Order of two Bloch levels at k = (0, 1, 1/2) in a rhombohedral lattice with space group R3̄

A particle in the infinite continuum has H = −∇² + V, with

V = −0.3 C₁ + 0.3 C₂
C₁ = cos(2x − z) + cos(2y + z) + cos(2x − 2y + z)
C₂ = cos(3x − y + z) + cos(2x − 3y − z) + cos(x + 2y − z)

The coordinates are the phases bᵢ·r of the conventional cell's reciprocal basis, so ∇² = ∂x² + ∂x∂y + ∂y² + 0.75∂z², with energies in units of ħ²b₁²/2m. Reciprocal vectors G = (h, j, l) have integer entries with j + l − h divisible by 3, and |G|² = h² + hj + j² + 0.75l².

At Bloch vector k = (0, 1, 1/2), sector A is odd under (x, y, z) → (y, −x + y, −z). Sector B is even under (y, −x + y, −z). Bound their lowest levels, E_A and E_B, and Δ = E_B − E_A.

Bounds are rounded outwards (lower ones down, upper ones up), and each term in a sum's upper bound is rounded up. Percentages and bounds on Δ come from the printed numbers.

Term by term V ≥ −(0.3×3 + 0.3×3) = −1.8, and subdividing the cell proves V ≥ v = −1.27.

Sector A has symmetrized waves of kinetic energy 1.1875, 1.6875, 4.1875, …, of which ten are needed.

function | kinetic energy t | mean square
f₁ = sin(x − z/2) − sin(y + z/2) − sin(x − y + z/2) | 1.1875 | 3/2
f₂ = sin(2x + z/2) − sin(2y − z/2) − sin(2x − 2y − z/2) | 4.1875 | 3/2
f₃ = sin(2x − y + 3z/2) − sin(x − 2y − 3z/2) − sin(x + y − 3z/2) | 4.6875 | 3/2
f₄ = sin(2x − y − 3z/2) − sin(x − 2y + 3z/2) − sin(x + y + 3z/2) | 4.6875 | 3/2
f₅ = sin(3x − y − z/2) − sin(2x − 3y + z/2) − sin(x + 2y + z/2) | 7.1875 | 3/2
f₆ = sin(3x − 2y + z/2) − sin(2x + y − z/2) − sin(x − 3y − z/2) | 7.1875 | 3/2
f₇ = sin(3x + 3z/2) − sin(3y − 3z/2) − sin(3x − 3y − 3z/2) | 10.6875 | 3/2
f₈ = sin(3x − 3z/2) − sin(3y + 3z/2) − sin(3x − 3y + 3z/2) | 10.6875 | 3/2
f₉ = sin(4x − y + z/2) − sin(3x − 4y − z/2) − sin(x + 3y − z/2) | 13.1875 | 3/2
f₁₀ = sin(4x − 2y + 3z/2) − sin(2x − 4y − 3z/2) − sin(2x + 2y − 3z/2) | 13.6875 | 3/2

C₁f₁ = −(1/2) f₁ − (1/2) f₃ + (1/2) f₄ − (1/2) f₅ + (1/2) f₆ + (1/2) f₈
C₂f₁ = (1/2) f₂ − (1/2) f₃ + (1/2) f₆ − (1/2) f₇ + (1/2) f₉ − (1/2) f₁₀
Vf₁ = 0.15 f₁ + 0.15 f₂ − 0.15 f₄ + 0.15 f₅ − 0.15 f₇ − 0.15 f₈ + 0.15 f₉ − 0.15 f₁₀

So f₁ has energy θ = 1.1875 + 0.15 = 1.3375, and squared couplings (after normalization) w₂ = 0.15² = 0.0225, w₄ = 0.15² = 0.0225, w₅ = 0.15² = 0.0225, w₇ = 0.15² = 0.0225, w₈ = 0.15² = 0.0225, w₉ = 0.15² = 0.0225 and w₁₀ = 0.15² = 0.0225. W = V − v is nonnegative with mean 1.42 in f₁, so Cauchy–Schwarz gives W ≥ |Wf₁⟩⟨Wf₁|/⟨f₁, Wf₁⟩ (Aronszajn). This rank-one term lifts the lowest level of −∇² + v from −0.0825 to at least E, for any E between that and the next level, 0.4175, at which Σ w/(t + v − E) ≤ 1.42²/(E + 0.0825) − 1.42. At E = 0.41 the left side is 0.0225/2.5075 + 0.0225/3.0075 + 0.0225/5.5075 + 0.045/9.0075 + 0.0225/11.5075 + 0.0225/12.0075 ≤ 0.009 + 0.008 + 0.005 + 0.005 + 0.002 + 0.002 = 0.031 and the right is at least 2.674, so E_A ≥ 0.41. V averages 0.3 in f₂, so f₁ + u f₂ has energy (1.3375 + 0.3 u + 4.4875 u²)/(1 + u²), and u = −0.048 gives E_A ≤ 1.34.

Sector B starts at t = 1.1875, 1.6875, 4.1875, …, of which ten are needed.

function | t | mean square
g₁ = cos(x − z/2) + cos(y + z/2) + cos(x − y + z/2) | 1.1875 | 3/2
g₂ = cos(2x + z/2) + cos(2y − z/2) + cos(2x − 2y − z/2) | 4.1875 | 3/2
g₃ = cos(2x − y + 3z/2) + cos(x − 2y − 3z/2) + cos(x + y − 3z/2) | 4.6875 | 3/2
g₄ = cos(2x − y − 3z/2) + cos(x − 2y + 3z/2) + cos(x + y + 3z/2) | 4.6875 | 3/2
g₅ = cos(3x − y − z/2) + cos(2x − 3y + z/2) + cos(x + 2y + z/2) | 7.1875 | 3/2
g₆ = cos(3x − 2y + z/2) + cos(2x + y − z/2) + cos(x − 3y − z/2) | 7.1875 | 3/2
g₇ = cos(3x + 3z/2) + cos(3y − 3z/2) + cos(3x − 3y − 3z/2) | 10.6875 | 3/2
g₈ = cos(3x − 3z/2) + cos(3y + 3z/2) + cos(3x − 3y + 3z/2) | 10.6875 | 3/2
g₉ = cos(4x − y + z/2) + cos(3x − 4y − z/2) + cos(x + 3y − z/2) | 13.1875 | 3/2
g₁₀ = cos(4x − 2y + 3z/2) + cos(2x − 4y − 3z/2) + cos(2x + 2y − 3z/2) | 13.6875 | 3/2

C₁g₁ = (1/2) g₁ + (1/2) g₃ + (1/2) g₄ + (1/2) g₅ + (1/2) g₆ + (1/2) g₈
C₂g₁ = (1/2) g₂ + (1/2) g₃ + (1/2) g₆ + (1/2) g₇ + (1/2) g₉ + (1/2) g₁₀
Vg₁ = −0.15 g₁ + 0.15 g₂ − 0.15 g₄ − 0.15 g₅ + 0.15 g₇ − 0.15 g₈ + 0.15 g₉ + 0.15 g₁₀

Here θ = 1.1875 − 0.15 = 1.0375, and w₂ = 0.15² = 0.0225, w₄ = 0.15² = 0.0225, w₅ = 0.15² = 0.0225, w₇ = 0.15² = 0.0225, w₈ = 0.15² = 0.0225, w₉ = 0.15² = 0.0225 and w₁₀ = 0.15² = 0.0225. Now W has mean 1.12, and E = 0.41 lies between −0.0825 and 0.4175. The sum is 0.0225/2.5075 + 0.0225/3.0075 + 0.0225/5.5075 + 0.045/9.0075 + 0.0225/11.5075 + 0.0225/12.0075 ≤ 0.009 + 0.008 + 0.005 + 0.005 + 0.002 + 0.002 = 0.031, against 1.12²/0.4925 − 1.12 ≥ 1.427, so E_B ≥ 0.41. V averages −0.3 in g₂, so g₁ + u g₂ has energy (1.0375 + 0.3 u + 3.8875 u²)/(1 + u²), and u = −0.052 gives E_B ≤ 1.03.

So far −0.93 ≤ Δ ≤ 0.62, which leaves the order open. Now let P project on a sector's n functions of least kinetic energy, listed above or not. Ritz's upper bound ignores the rest. Schur's lower bound keeps the couplings to them, but lowers V to −1.27 among them. Aronszajn's lowers W = V + 1.27 ≥ 0 to WP(PWP)⁻¹PW, and also bounds the second level, which Temple's inequality needs.

sector | n | Ritz (upper) | Schur | Aronszajn | Temple | (upper − best lower)/splitting | time
A | 1 | 1.34 | 0.41 | 0.41 | no bound | 309% | 5 ms
A | 3 | 1.330 | 1.305 | 1.305 | 0.893 | 8.3% | 5 ms
A | 8 | 1.3193 | 1.3097 | 1.3099 | 1.0407 | 3.1% | 5 ms
A | 19 | 1.311029 | 1.310979 | 1.310979 | 1.308349 | 0.017% | 6 ms
A | 43 | 1.3109870 | 1.3109825 | 1.3109825 | 1.3106078 | 0.0015% | 9 ms
B | 1 | 1.04 | 0.41 | 0.41 | no bound | 209% | 4 ms
B | 3 | 1.030 | 1.003 | 1.004 | 0.787 | 8.6% | 5 ms
B | 8 | 1.0188 | 1.0088 | 1.0090 | 0.8631 | 3.3% | 5 ms
B | 19 | 1.010004 | 1.009949 | 1.009950 | 1.008471 | 0.018% | 7 ms
B | 43 | 1.0099576 | 1.0099531 | 1.0099531 | 1.0097567 | 0.0015% | 9 ms

Hence −0.3010339 ≤ Δ ≤ −0.3010249, and B is lower. Among all the levels at this k (uncertified), E_A is band 6 and E_B is band 3.

First-order perturbation theory gives Δ = −0.3. Second order gives 1.3375 − 0.0225/3 − 0.0225/3.5 − 0.0225/6 − 0.045/9.5 − 0.0225/12 − 0.0225/12.5 ≈ 1.31141 for A, which is provably too high, by about 0.14% of |Δ|. For B it gives 1.0375 − 0.0225/3 − 0.0225/3.5 − 0.0225/6 − 0.045/9.5 − 0.0225/12 − 0.0225/12.5 ≈ 1.01141, which is provably too high, by about 0.48% of |Δ|.

Against E_A ≈ 1.31098, at n = 8 the Ritz value, 1.31923, is 0.00825 too high and the Schur bound, 1.30978, is 0.00120 too low. The omitted part of the state has mean kinetic energy 12 and mean potential 0.04 (uncertified), where the bound assumes −1.27. Giving every omitted function the least of their kinetic energies, 8.6875, makes the Schur bound 1.30488, which multiplies its error by 5.1. Using the floor −1.8 instead makes the Schur bound 1.30919, which multiplies its error by 1.5.